Weighted clusters for the spin-1/2 XXZ model in a field on a four-coordinated cubic net, J = (1, 0.5), Δ = 0.5, h = 2

Spins 1/2 sit on an infinite four-coordinated cubic net. Its 3D cell has eight sites (A1 to A8), and A8(0,0,1) is A8 shifted by (0,0,1) cells. Each cell's 16 bonds form two symmetry classes:
class 1, J₁ = 1: A1–A2, A1–A3, A1–A4, A2–A5, A2–A6, A3–A5, A3–A7, A4–A6, A4–A7, A5–A8, A6–A8, A7–A8 (making 8-site groups)
class 2, J₂ = 0.5: A1–A8(0,0,1), A2–A7(0,−1,0), A3–A6(−1,0,0), A4–A5(1,1,1) (making dimers)
H = Σ J (SˣᵢSˣⱼ + SʸᵢSʸⱼ + Δ SᶻᵢSᶻⱼ) − h Σ Sᶻᵢ counts each bond once, with Δ = 0.5, h = 2 and ħ = 1. Bound the ground-state energy per site, e.

Bounds are rounded outwards (lower ones down, upper ones up). Gaps and percentages come from the printed numbers.

Let t₁, t₂ be the means of ⟨SˣSˣ + SʸSʸ⟩ over each class, z₁, z₂ those of ⟨SᶻSᶻ⟩ over each class and m that of ⟨Sᶻ⟩ over the sites. Then e = 1.5 t₁ + 0.25 t₂ + 0.75 z₁ + 0.125 z₂ − 2m. Let each bond take the field (4/7)|J| from each end. One bond splits by its total Sᶻ, with levels −0.625, 0.375, −25/56, 39/56 in class 1; −0.3125, 0.1875, −25/112, 39/112 in class 2. Term by term, e ≥ −(3/2) × 0.625 − (1/2) × 0.3125 > −1.0938.

Any state bounds e from above. These repeat a unit along the given cell vectors, perhaps with commuting or disjoint gates on top, so that interval arithmetic can evaluate them on the infinite lattice.
optimized unit | repeated by | e ≤
eight unentangled spins | (1,0,0) (0,1,0) (0,0,1) | −0.8184
eight spins with 16 commuting gates exp(−iθSᶻSᶻ), one a bond, in local axes | (1,0,0) (0,1,0) (0,0,1) | −0.8326
one 16-site cluster | (1,1,0) (1,0,1) (0,1,1) | −0.84 + 10⁻⁶
one 16-site cluster joined by four 4-site gates | (1,1,2) (1,0,0) (0,1,0) | −0.8415

For Anderson's cluster bound, spread one cell's total couplings, 12 for t₁, 2 for t₂, 6 for z₁, 1 for z₂ and −16 for m, over the matching terms in a cluster, to make an operator W. Averaged over its symmetry copies, ⟨W⟩ = 8e in the ground state, so e ≥ λ/8 for its lowest eigenvalue λ. The weights can be tuned, and other terms added with weights that cancel over equivalent places, since neither changes that average. These are six of 41 clusters tried with tuned weights, each the best trade-off of bound and simplicity in its size range, except V, picked as a weaker contrast:
I, A1 with its four neighbours: A1, A8(0,0,1), A2, A3, A4
II, A1 with its four neighbours and two further sites: A1, A2, A8(0,0,1), A3, A4, A5, A6
III, A1 with its four neighbours and three further sites: A1, A8(0,0,1), A2, A3, A4, A5, A6, A7
IV, a class-1 square with its eight neighbours: A1, A2, A5, A3, A4, A6, A7, A8, A6(−1,0,0), A7(0,−1,0), A8(0,0,1), A4(−1,−1,−1)
V, a class-1 hexagon with six of its eight neighbours: A1, A2, A5, A8, A7, A4, A1(0,0,−1), A2(0,1,0), A7(0,−1,0), A8(0,0,1), A4(−1,−1,−1), A5(1,1,1)
VI, a class-1 hexagon with its eight neighbours: A1, A2, A5, A8, A7, A4, A3, A6, A1(0,0,−1), A2(0,1,0), A7(0,−1,0), A8(0,0,1), A4(−1,−1,−1), A5(1,1,1)

The table has certified lower bounds on e, with the number of free weights in brackets. The gap is from a row's best bound to the best trial state's energy, relative to that energy's magnitude, 0.8415.
cluster | sites | bonds by class | equal weights | tuned weights | added pair terms | added three-site terms | gap | seconds
I | 5 | 3+1 | −1.1381 | −0.9063 (2) | none free | none free | 7.7% | 0.1
II | 7 | 7+1 | −0.9299 | −0.8711 (10) | −0.8706 (18) | −0.8706 (65) | 3.5% | 0.4
III | 8 | 9+1 | −0.9051 | −0.8647 (5) | −0.8638 (9) | −0.8638 (32) | 2.7% | 0.4
IV | 12 | 12+4 | −0.9707 | −0.8555 (6) | −0.8547 (14) | −0.8547 (81) | 1.6% | 3
V | 12 | 6+6 | −1.1375 | −0.8682 (1) | none free | none free | 3.2% | 2
VI | 14 | 12+6 | −1.0263 | −0.8525 (4) | −0.8520 (12) | not run | 1.2% | 9
On VI, tuned weights close 94% of the gap from −1.0263 and added pair terms 0.27%. The 8 sites of III beat the 12 of V by 0.0044.

Number the sites of IV from 1 to 12. Each row's terms share its weight evenly.
for | terms | equal weight | mean in a ground state of that W | tuned weight
t₁ | 1–2, 1–4, 2–3, 3–4 | 4 | −0.230 | 6.9
t₁ | 1–5, 2–6, 3–8, 4–7 | 4 | −0.217 | 3.1
t₁ | 5–6, 5–7, 6–8, 7–8 | 4 | −0.204 | 2
t₂ | 1–11, 2–10, 3–12, 4–9 | 2 | −0.036 | 2
z₁ | 1–2, 1–4, 2–3, 3–4 | 2 | 0.007 | 1.3
z₁ | 1–5, 2–6, 3–8, 4–7 | 2 | 0.021 | 3.4
z₁ | 5–6, 5–7, 6–8, 7–8 | 2 | 0.036 | 1.3
z₂ | 1–11, 2–10, 3–12, 4–9 | 1 | 0.114 | 1
m | 1, 2, 3, 4 | −16/3 | 0.234 | −10.3
m | 5, 6, 7, 8 | −16/3 | 0.271 | −5
m | 9, 10, 11, 12 | −16/3 | 0.495 | −0.7
Equal weights let m be 0.234 on site 1 but 0.495 on the equivalent site 9. Tuning gives these two terms the weights −2.6 and −0.18, and both means become 0.331 in a mixture of the tuned W's lowest states. For total Sᶻ = 1, 2, 3, 4, 5, W's lowest levels are −6.6468, −6.7807, −6.8458, −6.8433, −6.7172, and no other sector goes below the least of them. With these rounded weights, interval Cholesky factorization proves W ≥ −6.8459, so e ≥ −0.8558. The table's −0.8555 comes from a separate certificate, with the weights tuned to seven decimals.

That optimum still tells apart operators that the lattice makes equivalent. Added terms equalize the set below, the best of up to four tried, using one of the eight further free weights.
added terms | mean beforehand | weight
SˣSˣ + SʸSʸ on 1–9, 1–10, 2–11, 2–12, 3–9, 3–10, 4–11, 4–12 | 0.144 | −1.14
SˣSˣ + SʸSʸ on 5–11, 6–10, 7–9, 8–12 | 0.151 | 1.14
The eleven earlier weights are now 7.48, 3.84, 0.68, 2, 2.84, 2.33, 0.83, 1, −12.36, −2.91, −0.73. With this rounding, W ≥ −6.8392, so e ≥ −0.8549, a gain of 0.0009. The table's −0.8547 comes from a separate certificate, with all 14 free weights tuned to seven decimals.

The best lower bound is the table's entry for VI with added pair terms, whose certificate isn't printed. So −0.8520 ≤ e ≤ −0.8415, which is 0.0231 to 0.0336 below the unentangled state's −0.8184. Diagonalizing 16 sites with periods (1,1,0) (1,0,1) (0,1,1) gives an uncertified −0.8504.
uncertified mean | optimum of cluster VI | best trial state | difference × coefficient in e
t₁ | −0.1628 | −0.1550 | 0.0117
t₂ | −0.1457 | −0.1152 | 0.0076
z₁ | 0.0818 | 0.0902 | 0.0063
z₂ | 0.0901 | 0.1012 | 0.0014
m | 0.3220 | 0.3303 | −0.0166
The last column adds up to 0.0104, which differs from cluster VI's gap of 0.0105 owing to rounding.

Retuning cluster IV, without added terms, at other values of h gives these bounds, beside some of its uncertified means:
h | e ≥ | m
0.5 | −0.5731 | 0.07
1 | −0.6252 | 0.15
1.5 | −0.7184 | 0.24
2.5 | −1.0417 | 0.42
3 | −1.2813 | 0.50
4 | −1.7813 | 0.50
Used as a trial state at another h, the original ground state has energy e + (−m)(h − 2), which can't be below that row's bound. Since e ≤ −0.8415, h = 2.5 gives m ≤ (−1.0417 + 0.8415)/(−0.5) ≤ 0.401 and h = 1.5 gives m ≥ (−0.7184 + 0.8415)/0.5 ≥ 0.246.